The 6dπ level of BH⁵⁺ at R = 2 bohr

An electron in ℝ³ has H = −½Δ − 5/r_A − 1/r_B in atomic units, with A and B fixed 2 apart. In ξ = (r_A+r_B)/2 and η = (r_B−r_A)/2, 6dπ has axial angular momentum m = 1, 3 nodes in ξ and one node in η. We enclose the 6dπ eigenvalue E.

Bounds are rounded outwards (lower ones down, upper ones up). Gaps and percentages come from the printed numbers, unless stated otherwise.

At R = 0 the level is the 6d state of charge 6, at −1/2. 5pπ and 6dπ never cross, so at large R they end at −1/2 (n = 5 on A) and −25/72 (n = 6 on A), 6dπ with parabolic numbers n₁ = 3, n₂ = 1.

With E = −(1/2)p², 2r_Ar_B(H−E) splits into
X = −∂(ξ²−1)∂ + 1/(ξ²−1) + p²(ξ²−1) − 12ξ on ξ > 1 and Y = −∂(1−η²)∂ + 1/(1−η²) + p²(1−η²) − 8η on |η| < 1.
Let α be X's fourth eigenvalue, and β Y's second. Both grow with p, and they cancel at the p of 6dπ. So any p and λ with α ≥ λ ≥ −β prove E ≥ −(1/2)p², and the reverse inequalities prove the reverse.

For a lower bound take p = 1.1 and λ = −6, and put ν = 12/2p = 60/11 and x = 2.2(ξ−1). Expand in Laguerre functions, f = √x e^(−x/2) Σ cₖLₖ⁽¹⁾(x), whose squared norms go as the binomials C(k+1,1). X is the diagonal 4.4(k+1) − ν(ν−1) − 12, plus D†D with D = x d/dx + x/2 − 49/11, minus 1.1/(x+4.4). D†D is a sum of squares that link neighbouring k. The last term is −1/4 plus more squares, since f²x/(x+4.4) is the minimum of (f−d)² + xd²/4.4 over a second series d with coefficients dₖ. Dropping the squares that reach k ≥ 6 can only lower X + 6. It leaves a diagonal tail ≥ 0.252 and this form, exact in the proof and rounded here:
−26.15c₀² − 43.50c₁² − 52.04c₂² − 51.79c₃² − 42.74c₄² − 24.89c₅² + (3.955c₀ + 2c₁)² + 2(2.955c₁ + 3c₂)² + 3(1.955c₂ + 4c₃)² + 4(0.9545c₃ + 5c₄)² + 5(−0.04545c₄ + 6c₅)² + 0.25(c₀ − d₀)² + 0.5(c₁ − d₁)² + 0.75(c₂ − d₂)² + (c₃ − d₃)² + 1.25(c₄ − d₄)² + 1.5(c₅ − d₅)² + 0.1136(d₀ − d₁)² + 0.3409(d₁ − d₂)² + 0.6818(d₂ − d₃)² + 1.136(d₃ − d₄)² + 1.705(d₄ − d₅)².
Gaussian elimination, here and below on the exact form, gives the pivots 0.364 (d₀), −10.4 (c₀), 0.920 (d₁), −15.9 (c₁), 1.65 (d₂), −2.63 (c₂), 2.60 (d₃), 202 (c₃), 3.57 (d₄), 56.4 (c₄), 2.39 (d₅), 156 (c₅). Each negative one counts an eigenvalue under λ, and with 3 negative pivots, α ≥ −6.

On series Σ (2l+1)uₗPₗ⁽¹⁾(η) of associated Legendre functions, Y − 6 has the form Σ C(l+1,2)[(2l+1)(l²+l−14)uₗ² + 8(l+2)(uₗ−uₗ₊₁)² + 1.21(l+2)(l+3)(uₗ−uₗ₊₂)²/(2l+3)]. Dropping the squares that reach l ≥ 6 leaves a tail ≥ 28 and this symmetric 5×5 band matrix:
l | diagonal | to l+1 | to l+2 | pivot
1 | −9.096 | −24 | −2.904 | −9.10
2 | 10.37 | −96 | −10.37 | 73.7
3 | 279.1 | −240 | −24.2 | 174
4 | 1270 | −480 | – | 903
5 | 3144 | – | – | 2847
With one negative pivot, β ≥ 6 and E ≥ −(1/2)(1.1)² ≥ −0.61.

For an upper bound keep every square, but set the coefficients with k ≥ 6 or l ≥ 6 to zero, which can only raise α and β. At p = 0.985, λ = −6.8 and ν = 1200/197, X + 6.8 gives
−32.52c₀² − 57.17c₁² − 73.93c₂² − 82.81c₃² − 83.82c₄² − 76.94c₅² + (4.591c₀ + 2c₁)² + 2(3.591c₁ + 3c₂)² + 3(2.591c₂ + 4c₃)² + 4(1.591c₃ + 5c₄)² + 5(0.5914c₄ + 6c₅)² + 6(−0.4086c₅)² + 0.25(c₀ − d₀)² + 0.5(c₁ − d₁)² + 0.75(c₂ − d₂)² + (c₃ − d₃)² + 1.25(c₄ − d₄)² + 1.5(c₅ − d₅)² + 0.1269(d₀ − d₁)² + 0.3807(d₁ − d₂)² + 0.7614(d₂ − d₃)² + 1.269(d₃ − d₄)² + 1.904(d₄ − d₅)² + 2.665d₅²,
with pivots 0.377 (d₀), −11.4 (c₀), 0.966 (d₁), −19.8 (c₁), 1.74 (d₂), −12.1 (c₂), 2.71 (d₃), 54.4 (c₃), 3.81 (d₄), 0.443 (c₄), 4.86 (d₅), −635 (c₅), so α < −6.8. Y − 6.8 gives Σ C(l+1,2)[(2l+1)(l²+l−14.8)uₗ² + 8(l+2)(uₗ−uₗ₊₁)² + 0.970225(l+2)(l+3)(uₗ−uₗ₊₂)²/(2l+3)]:
l | diagonal | to l+1 | to l+2 | pivot
1 | −12.07 | −24 | −2.329 | −12.1
2 | −3.684 | −96 | −8.316 | 44.0
3 | 240.1 | −240 | −19.40 | 51.0
4 | 1233 | −480 | – | −66.4
5 | 3910 | – | – | 8934
With 2 negative pivots, β < 6.8 and E < −0.48.

Keeping N Laguerre and L Legendre terms, and tuning p, gives these bounds on E. The spreads are the distances between the two bounds on α, and on β, at the true p.
N | L | α spread | β spread | lower | upper | gap/(−E) | time
0 | 0 | – | – | −1.23 | none | – | 6 ms
5 | 3 | 9 | 2 | −0.691 | −0.478 | 44% | 8 ms
6 | 5 | 7 | 0.02 | −0.590 | −0.488 | 21% | 10 ms
8 | 5 | 0.6 | 0.02 | −0.4951 | −0.4887 | 1.3% | 10 ms
10 | 5 | 4×10⁻⁷ | 0.02 | −0.48920 | −0.48878 | 0.086% | 9 ms
10 | 7 | 4×10⁻⁷ | 1×10⁻⁵ | −0.48880250 | −0.48880227 | 4.7×10⁻⁵% | 10 ms
10 | 9 | 4×10⁻⁷ | 9×10⁻¹⁰ | −0.4888022890 | −0.4888022800 | 1.8×10⁻⁶% | 9 ms
The first row, with no squares, solves 16p + 6/p − 36/p² = 14.25. With long cuts but one whole group of squares omitted, the bound is −0.866 without D†D (77% too low), −0.700 without 8(1−η) (43% too low), −0.505 without p²(1−η²) (3.3% too low) and −0.4910 without the differences of the dₖ (0.45% too low).

Uncertified, the eigenfunctions of X and Y for 6dπ have ⟨ξ⟩ = 3.638, ⟨ξ²⟩ = 23.63, ⟨η⟩ = 0.059 and ⟨η²⟩ = 0.292. So ⟨1/r_A⟩ = (3.638 + 0.059)/(23.63 − 0.292) = 0.158, ⟨1/r_B⟩ = (3.638 − 0.059)/(23.63 − 0.292) = 0.153. Their unrounded values give ⟨−½Δ⟩ = 0.457 and, by the virial theorem, dE/dR = 0.016.

Changing the number of ξ nodes from 3, cuts that reach a gap of 0.01% before rounding give:
level | ξ, η nodes | p | N | L | E
3dπ | 0, 1 | 2.0 | 3 | 7 | [−1.9212, −1.9211]
4dπ | 1, 1 | 1.5 | 4 | 7 | [−1.0893, −1.0892]
5dπ | 2, 1 | 1.2 | 5 | 6 | [−0.70108, −0.70100]
6dπ | 3, 1 | 0.99 | 9 | 6 | [−0.48882, −0.48880]
7dπ | 4, 1 | 0.85 | 14 | 6 | [−0.36022, −0.36020]
Written as −36/(2(n−δ)²), their midpoints have the quantum defects δ ≈ −0.061, −0.065, −0.067, −0.068 and −0.069.